Extended Bose–Hubbard model on the diamond chain at filling 1/2

Each site of the infinite diamond chain (each hub A is linked to the next through two B sites, which share a rung) holds any number of bosons, n = b†b. An A site (1/3 of all) has 4 side bonds, and a B site has 2 side bonds and 1 rung bond.
H = −Σ_side K_ij − 3 Σ_rung K_ij + (2/3) Σ_side n_i n_j + 2 Σ_rung n_i n_j + Σ u_i, with K_ij = b_i†b_j + h.c. and u = 2n(n − 1).
Bound e, the lowest energy per site at mean density ⟨n⟩ = 1/2.

Bounds and percentage ranges are rounded outwards (lower ends down, upper ends up). Gaps and other percentages come from the printed numbers.

Anderson's bound writes H as a sum of overlapping cluster Hamiltonians h, each at least its lowest level. A chemical potential handles the density: replacing u by v = u + 1.4n shifts e by 0.7. Each h conserves N = Σ n, so small N can be diagonalized (levels at or near the minimum are rounded down, to certified floors). For the tail of large N, h is bounded by a sum of one-site floors, since ±K_ij ≤ n_i + n_j, and n_i n_j ≥ 0.
A side bond, from A to B, has h = −K₁₂ + (2/3)n₁n₂ + ¼v₁ + 0.2v₂. On |0, 2⟩, |1, 1⟩, |2, 0⟩ it is [1.36, −√2, 0; −√2, 389/300, −√2; 0, −√2, 1.7]. For N = 0…4 the lowest levels are 0, −0.6857, −0.596, 0.264, 1.892. For whole n the floor is 0.5n² − 1.15n ≥ n − 2.3 on A and 0.4n² − 1.12n ≥ n − 2.76 on B, so h ≥ N − 5.06, which is at least −0.06 from N = 5 on.
A rung bond has h = −3K₁₂ + 2n₁n₂ + 0.6(v₁ + v₂). On |1, 1⟩, |2, 0⟩ (symmetrized) it is [3.68, −6; −6, 4.08]. For N = 0…4 the lowest levels are 0, −2.1601, −2.123, 0.11, 4.541. For whole n the floor is 1.2n² − 3.36n ≥ 3n − 8.28 on each end, so h ≥ 3N − 16.56, which is at least −1.56 from N = 5 on.
So e ≥ −0.7 + 4/3 × (−0.6857) + 1/3 × (−2.1601) ≥ −2.335.

For the star of bonds around an A site, let h be 0.86u + 0.11n at the centre, plus the mean of 0.38u − 0.12n − 1.68K + (8/3)n n_centre over its 4 side neighbours. For N = 0…5 the lowest levels are 0, −0.803, −0.9798, −0.9789, −0.868, −0.656, and none is below −0.343 from there to N = 15. For whole n the floor is 1.72n² − 3.29n ≥ 0.9n − 2.47 on the centre and 0.19n² − 0.64n ≥ 0.9n − 3.12 on each of 4 tips, so h ≥ 0.9N − 14.95, which is at least −0.55 from N = 16 on.
For the star of bonds around a B site, let h be 0.58u + 1.59n at the centre, plus the mean of 0.07u + 1.155n − 1.16K over its 2 side neighbours, plus 0.23u + 0.89n − 1.5K + n n_centre for its rung neighbour. For N = 0…5 the lowest levels are 0, −0.557, −0.5621, −0.396, −0.116, 0.257, and none is below 0.715 from there to N = 8. For whole n the floor is 1.16n² − 2.23n ≥ 0.3n − 1.37 on the centre, 0.07n² − 0.0725n ≥ 0.3n − 0.4875 on each of 2 tips and 0.46n² − 1.07n ≥ 0.3n − 0.91 on one tip, so h ≥ 0.3N − 3.255, which is at least −0.555 from N = 9 on.
The stars add up to H with u replaced by u + 2.42n, so e ≥ −1.21 + 1/3 × (−0.9798) + 2/3 × (−0.5621) ≥ −1.912.

Trial states bound e from above. The best Gutzwiller product of one-site states that was found has probabilities P(0), P(1), … ≈ 0.601, 0.351, 0.046, 0.002, <0.001, … with |⟨b⟩| = 0.66 on A, and 0.548, 0.383, 0.065, 0.004, <0.001, … with |⟨b⟩| = 0.71 on B. From its unrounded amplitudes, on-site energy 0.279, neighbours' interaction 0.394 and hopping −2.255 give e ≤ −1.582. Products of clusters of 2 and 1 sites, holding all the rung bonds, give −1.680. Matrix-product states of bond dimension 2, 4, 8 and 12 give −1.779, −1.800, −1.803 and −1.803.

In the table, a cluster's bonds first have equal weights within a class, each with its share of its ends. Then each u, n, K_ij and n_i n_j gets its own weight. The chemical potential is optimized for every entry. Sectors up to the listed N (lower for a row's smaller clusters) are certified one by one, on symmetric states, which hold the lowest level by Perron–Frobenius. A double star is a bond and every bond that touches it. A star's rim is the bonds among its tips. 'With all neighbours' adds every adjacent site, and all bonds among them. A ball of radius 2 has the sites within two steps of one, and their bonds. Gaps from the reweighted bounds to −1.803 are relative to T = 2.25, the size of the hopping energy in the matrix-product state.
clusters | sites | N ≤ | states in the largest sector | e ≥ (equal) | e ≥ (reweighted) | gap | seconds
bonds | 2, 2 | 24 | 25 | −2.335 | −2.334 | 24% | 0.1
triangles | 3 | 8 | 25 | −1.965 | −1.965 | 7.2% | 0.04
two triangles on one bond | 4 | 10 | 91 | −1.933 | −1.933 | 5.8% | 0.06
stars | 5, 4 | 16 | 359 | −1.943 | −1.911 | 4.8% | 0.8
stars with their rims | 5, 4 | 13 | 386 | −1.913 | −1.874 | 3.2% | 0.3
double stars | 6, 4 | 18 | 18832 | −1.904 | −1.865 | 2.8% | 6
triangles with all neighbours | 6 | 15 | 5016 | −1.888 | −1.865 | 2.8% | 0.9
bonds with all neighbours | 6, 4 | 15 | 5016 | −1.910 | −1.865 | 2.8% | 1
balls of radius 2 | 7, 8 | 19 | 62701 | −1.859 | −1.838 | 1.6% | 17

Once averaged over the lattice's symmetries, a state has the same ⟨n⟩, ⟨u⟩ and ⟨K⟩ throughout each class, and reweighting exploits that. The optimum of the equally weighted balls of radius 2 has these uncertified averages:
part | averages | its best share of the class's u or K
α: 1 A site of degree 4 | ⟨n⟩ = 0.41, ⟨u⟩ = 0.14 | 0.02
β: 4 B sites of degree 3 | ⟨n⟩ = 0.56, ⟨u⟩ = 0.25 | 0.06
γ: 2 A sites of degree 2 | ⟨n⟩ = 0.44, ⟨u⟩ = 0.13 | 0.01
4 side bonds α–β | ⟨K⟩ = 0.89 | 0.02
2 rung bonds β–β | ⟨K⟩ = 1.11 | 0.13
4 side bonds β–γ | ⟨K⟩ = 0.98 | 0.01
δ: 2 B sites of degree 3 | ⟨n⟩ = 0.52, ⟨u⟩ = 0.20 | 0.64
ε: 2 A sites of degree 4 | ⟨n⟩ = 0.39, ⟨u⟩ = 0.13 | 0.97
ζ: 4 B sites of degree 2 | ⟨n⟩ = 0.54, ⟨u⟩ = 0.18 | 0.30
4 side bonds δ–ε | ⟨K⟩ = 0.85 | 0.60
1 rung bond δ–δ | ⟨K⟩ = 1.04 | 0.22
4 side bonds ε–ζ | ⟨K⟩ = 0.86 | 0.37
2 rung bonds ζ–ζ | ⟨K⟩ = 1.08 | 0.65
After reweighting, ⟨u⟩ = 0.13 to 0.14 on A sites, ⟨u⟩ = 0.22 on B sites, ⟨K⟩ = 0.89 on side bonds and ⟨K⟩ = 1.09 on rung bonds. Leaving the weights of n, of u or of the bonds unoptimized gives −1.838, −1.843 or −1.854. With all weights free, also making equivalent sites agree on every P(n) up to n = 4 adds nothing visible. Thus −1.838 ≤ e ≤ −1.803, and the Gutzwiller bound is too high by 9.8% to 12% of T.

With the hopping scaled by s, using reweighted triangles with all neighbours:
s | e ≥ | Gutzwiller e ≤ | its largest |⟨b⟩|
1/4 | −0.211 | 0.007 | 0.64
1/2 | −0.741 | −0.484 | 0.67
3/4 | −1.298 | −1.024 | 0.70
5/4 | −2.438 | −2.149 | 0.72
3/2 | −3.014 | −2.722 | 0.72
2 | −4.173 | −3.877 | 0.73
As e is concave in s, the true hopping energy at s = 1 is at least (−4.173 + 1.803)/1 = −2.37 and at most (−1.803 + 0.741)/0.5 = −2.124.